Certified bond orders and charges of an acyclic C₁₁H₁₃ anion in the extended Hubbard model

The neutral parent is C₁₁H₁₃, with the SMILES [CH2]C(=C)C(=C)C(C=C)=CC=C. Its 11 carbons, numbered in that order, have one π orbital each, and the 10 bonds are 1–2–3, 4–5, 6–7–8, 9–10–11, 2–4, 4–6 and 6–9. The Hamiltonian is H = −t Σ hᵢⱼ + U Σ nᵢ↑nᵢ↓ + V Σ (nᵢ − 1)(nⱼ − 1), where hᵢⱼ = Σσ (c†ᵢσ cⱼσ + h.c.) hops along a bond. Here t = 1, U = 4 and V = 1 on the bonds, so energies are in units of t.

Consider the lowest state of this finite lattice model with 12 π electrons and total spin S = Sᶻ = 0, or the equal mixture if there are several. We bound its expectation values of 12 local operators X, such as h₇₈, n₆, n₁↑n₁↓ and S₇·S₈. A bond's order is ⟨hᵢⱼ⟩/2.

Bounds are rounded outwards (lower ones down, upper ones up, after a tiny safety margin that can shift even round values). Ratios and percentages come from the printed numbers.

The Hückel levels are ±2.204, ±1.646, ±1.262, ±0.839, ±0.368 and 0, so 12 free electrons close a shell below a gap of 0.368. Atom by atom, the frontier orbitals are (0.71, 0, −0.71, 0, 0, 0, 0, 0, 0, 0, 0) at 0 and (0.09, −0.03, 0.09, −0.16, 0.43, −0.34, −0.15, 0.40, 0.43, 0.18, −0.50) at 0.368. A Lanczos vector of spin 0 over 213,444 determinants shows that the lowest singlet has ⟨H⟩ ≤ −3.7380, against −2.6801 for the best determinant found, a correlation energy of 1.0579. So that singlet's ⟨X⟩ lies between the least and greatest values over all moments that obey its ceiling on ⟨H⟩, make ⟨A†B⟩ a positive semidefinite matrix, and have ⟨A†Z⟩ = 0 for Z = Σnᵢ − 12 and the total Sᶻ and S⁺. They are also invariant under spin rotations and the symmetry (1↔3). A and B run over 1, cᵢσ, nᵢ, nᵢ↑nᵢ↓, cᵢ↑cᵢ↓ and the spins Sᵢ and the families below, together with adjoints, spin-rotated images and i ↔ j.

level | added | moments | ⟨H⟩ ≥ | room under the ceiling | room/correlation energy | seconds for all X
1 | nᵢ↓cᵢ↑ on the 11 atoms | 478 | −6.3396 | 2.6016 | 246% | 4.2
2 | c†ᵢσ cⱼσ′ and cᵢσ cⱼσ′ on the 10 bonds | 959 | −4.8007 | 1.0627 | 100% | 18
3 | Sᶻᵢcⱼ↑ + S⁻ᵢcⱼ↓ on the 10 bonds; nᵢcⱼ↑ on the 10 bonds | 1971 | −4.3636 | 0.6256 | 59% | 110
4 | stationarity conditions, ⟨[H, A†B]⟩ = 0, true of any eigenstate, for A and B of the form cᵢ↑ or nᵢ↓cᵢ↑ | 2083 | −4.3133 | 0.5753 | 54% | 170

Each end of each interval on ⟨X⟩ has its own verified certificate.

X | free electrons | level 1 | level 2 | level 3 | level 4 | symmetry-averaged trial state
h₁₂ | 1.321 | [−0.42, 1.42] | [0.24, 1.42] | [0.459, 1.389] | [0.577, 1.286] | 1.089
h₂₄ | 0.705 | [−1.22, 1.98] | [−0.49, 1.72] | [−0.182, 1.552] | [0.001, 1.345] | 0.670
h₄₅ | 1.669 | [−1.30, 2.01] | [−0.28, 1.97] | [0.128, 1.902] | [0.233, 1.650] | 1.242
h₄₆ | 0.812 | [−1.25, 2.00] | [−0.45, 1.78] | [−0.152, 1.600] | [−0.006, 1.434] | 0.899
h₇₈ | 1.778 | [−1.29, 2.01] | [−0.22, 2.00] | [0.214, 1.973] | [0.333, 1.625] | 1.444
h₇₈ − h₂₄ | 1.073 | [−2.46, 2.99] | [−1.29, 2.11] | [−0.818, 1.799] | [−0.537, 1.488] | 0.774
n₂ | 1.000 | [0.20, 1.92] | [0.49, 1.68] | [0.638, 1.550] | [0.886, 1.334] | 1.009
n₆ | 1.000 | [0.16, 1.94] | [0.46, 1.74] | [0.643, 1.616] | [0.851, 1.432] | 1.193
n₁↑n₁↓ | 0.563 | [−0.01, 0.86] | [−0.01, 0.61] | [0.001, 0.510] | [0.036, 0.430] | 0.087
n₆↑n₆↓ | 0.250 | [−0.01, 0.95] | [−0.01, 0.75] | [0.010, 0.639] | [0.066, 0.506] | 0.301
S₂·S₄ | −0.047 | [−0.73, 0.73] | [−0.61, 0.26] | [−0.472, 0.164] | [−0.424, 0.150] | −0.092
S₇·S₈ | −0.296 | [−0.76, 0.76] | [−0.74, 0.26] | [−0.710, 0.136] | [−0.582, 0.107] | −0.441

Level 3 proves that the interaction lowers ⟨n₁↑n₁↓⟩. No level proves that bond 7–8 has a higher order than 2–4, that the interaction lowers ⟨S₇·S₈⟩ or that atom 6 has a negative π charge, as in the trial state. Subtracting level 4's intervals of h₇₈ and h₂₄ would give [−1.012, 1.624], 1.30 times as wide as bounding the difference itself. Stationarity narrows the intervals by 10% for S₂·S₄ up to 51% for n₂.

A worse trial state raises the ceiling. At level 3 the interval for h₂₄ then grows like this:

ceiling raised by | room | interval | width/√room
0 | 0.6256 | [−0.182, 1.552] | 2.2
0.6 | 1.2256 | [−0.599, 1.770] | 2.1
2 | 2.6256 | [−1.225, 1.986] | 2.0
9 | 9.6256 | [−2.001, 2.001] | 1.3

From the first row to the third, the width goes as the room to the power 0.43.